Thermal correlation of the spin-½ XY antiferromagnet on the three-leg ladder at T = 4

The infinite three-leg ladder has sites A, B and C in each cell (x). With a bare letter meaning cell 0, the bonds of type 1 are the translates of A–A(1), B–B(1) and C–C(1); those of type 2 are the translates of A–B and B–C. Each site has Pauli matrices X, Y, Z, and H is the sum of XᵢXⱼ + YᵢYⱼ over bonds of type 1 and (1/4) XᵢXⱼ + (1/4) YᵢYⱼ over bonds of type 2. Bound ⟨X₁X₂⟩, where spin 1 is on A and spin 2 is on A(1), in any equilibrium state at temperature T = 4 that has all of H's symmetries.

Bounds are rounded outwards (lower ones down, upper ones up), unless marked "about". Gaps come from the printed numbers.

In equilibrium no local operator a can lower the free energy, which gives the energy–entropy balance ⟨a†[H,a]⟩/T ≥ ⟨a†a⟩ ln(⟨a†a⟩/⟨aa†⟩). The right side is convex, and so at least its tangent (1 + t)⟨a†a⟩ − c⟨aa†⟩ whenever c ≥ eᵗ.

Number the nearby sites 3 = A(−1), 4 = B, 5 = A(2), 6 = B(1). Then [H, X₁] = −2iZ₁Y₂ − 2iZ₁Y₃ − (1/2)iZ₁Y₄ and [H, Z₁] = −2iY₁X₂ − 2iY₁X₃ + 2iX₁Y₂ + 2iX₁Y₃ − (1/2)iY₁X₄ + (1/2)iX₁Y₄, and so on. Symmetry, with complex conjugation, reduces the averages needed below to m₁ = ⟨X₁X₂⟩, m₂ = ⟨Z₁Z₂⟩, m₃ = ⟨X₁X₄⟩, m₄ = ⟨X₂X₃⟩ and m₅ = ⟨X₂X₄⟩. Each inequality is scaled to whole numbers.

For a lower bound:
a = X₁X₂ + Y₁Y₂ − Z₁Z₂ has ⟨a†a⟩ = 3 + 4m₁ − 2m₂, ⟨aa†⟩ = 3 + 4m₁ − 2m₂ and ⟨a†[H,a]⟩ = −16m₁ − 4m₃ − 16m₄ − 4m₅, and with t = 0, c = 1 gives −4m₁ − m₃ − 4m₄ − m₅ ≥ 0.
a = X₂ − X₁ − iY₁Z₂ + iZ₁Y₂ has ⟨a†a⟩ = 4 − 8m₁ − 4m₂, ⟨aa†⟩ = 4 + 4m₂ and ⟨a†[H,a]⟩ = 8 − 32m₁ − 8m₂ − 4m₃ + 16m₄ + 4m₅, and with t = 1, c = 11/4 gives 5 + 8m₁ + 17m₂ − m₃ + 4m₄ + m₅ ≥ 0.
a = Z₂ − iX₁Y₂ + iY₁X₂ − Z₁ has ⟨a†a⟩ = 4 − 8m₁ − 4m₂, ⟨aa†⟩ = 4 + 8m₁ − 4m₂ and ⟨a†[H,a]⟩ = 16 − 48m₁ − 16m₂ − 4m₃ + 16m₄ + 4m₅, and with t = 3/2, c = 9/2 gives 12 + 44m₁ − 12m₂ − m₃ + 4m₄ + m₅ ≥ 0.
Added with weights 5, 2, 3, these make 46 + 128m₁ − 2m₂ − 10m₃ ≥ 0. As no m exceeds 1 in size, m₁ ≥ −29/64, about −0.453.

For an upper bound:
a = X₁X₂ + Y₁Y₂ + Z₁Z₂ has ⟨a†a⟩ = 3 − 4m₁ − 2m₂, ⟨aa†⟩ = 3 − 4m₁ − 2m₂ and ⟨a†[H,a]⟩ = −16m₁ − 4m₃ + 16m₄ + 4m₅, and with t = 0, c = 1 gives −4m₁ − m₃ + 4m₄ + m₅ ≥ 0.
a = X₂ − X₁ + iY₁Z₂ − iZ₁Y₂ has ⟨a†a⟩ = 4 + 4m₂, ⟨aa†⟩ = 4 − 8m₁ − 4m₂ and ⟨a†[H,a]⟩ = −8 − 16m₁ − 8m₂ − 4m₃, and with t = −1/8, c = 23/26 gives −51 − 288m₁ − 235m₂ − 26m₃ ≥ 0.
a = Z₂ + iX₁Y₂ − iY₁X₂ − Z₁ has ⟨a†a⟩ = 4 + 8m₁ − 4m₂, ⟨aa†⟩ = 4 − 8m₁ − 4m₂ and ⟨a†[H,a]⟩ = −16 − 48m₁ + 16m₂ − 4m₃ − 16m₄ − 4m₅, and with t = −1/4, c = 11/14 gives −27 − 170m₁ + 27m₂ − 7m₃ − 28m₄ − 7m₅ ≥ 0.
Added with weights 55, 1, 8, these make −267 − 1868m₁ − 19m₂ − 137m₃ − 4m₄ − m₅ ≥ 0. As no m exceeds 1 in size, m₁ ≤ −53/934, about −0.057.

Imposing this for every a on k connected sites, at 12 equally spaced t up to ±1.1, with stationarity and positive density matrices on k + 1 sites, is a semidefinite program. Gaps are relative to the size of a 14-site cluster's uncertified −0.24.
k | shapes of k sites | unknown averages | m₁ ≥ | m₁ ≤ | gap | time
1 | 2 | 6 | −1.000 | 0.128 | 470% | 0.3 s
2 | 3 | 14 | −0.401 | −0.128 | 114% | 0.2 s
3 | 5 | 126 | −0.324 | −0.177 | 61% | 3 s

At k = 3, the range is [−0.708, 0.708] without the balance inequalities, [−0.703, −0.173] with only the negative t, [−0.326, −0.141] with only the positive t, and [−0.335, −0.175] with four t up to ±0.9. Leaving out stationarity changes neither end by as much as 0.001. At other temperatures, with the t spaced to suit, it is [−0.067, −0.058] at T = 16, [−0.144, −0.108] at T = 8, [−0.610, −0.235] at T = 2 and [−0.697, −0.261] at T = 1.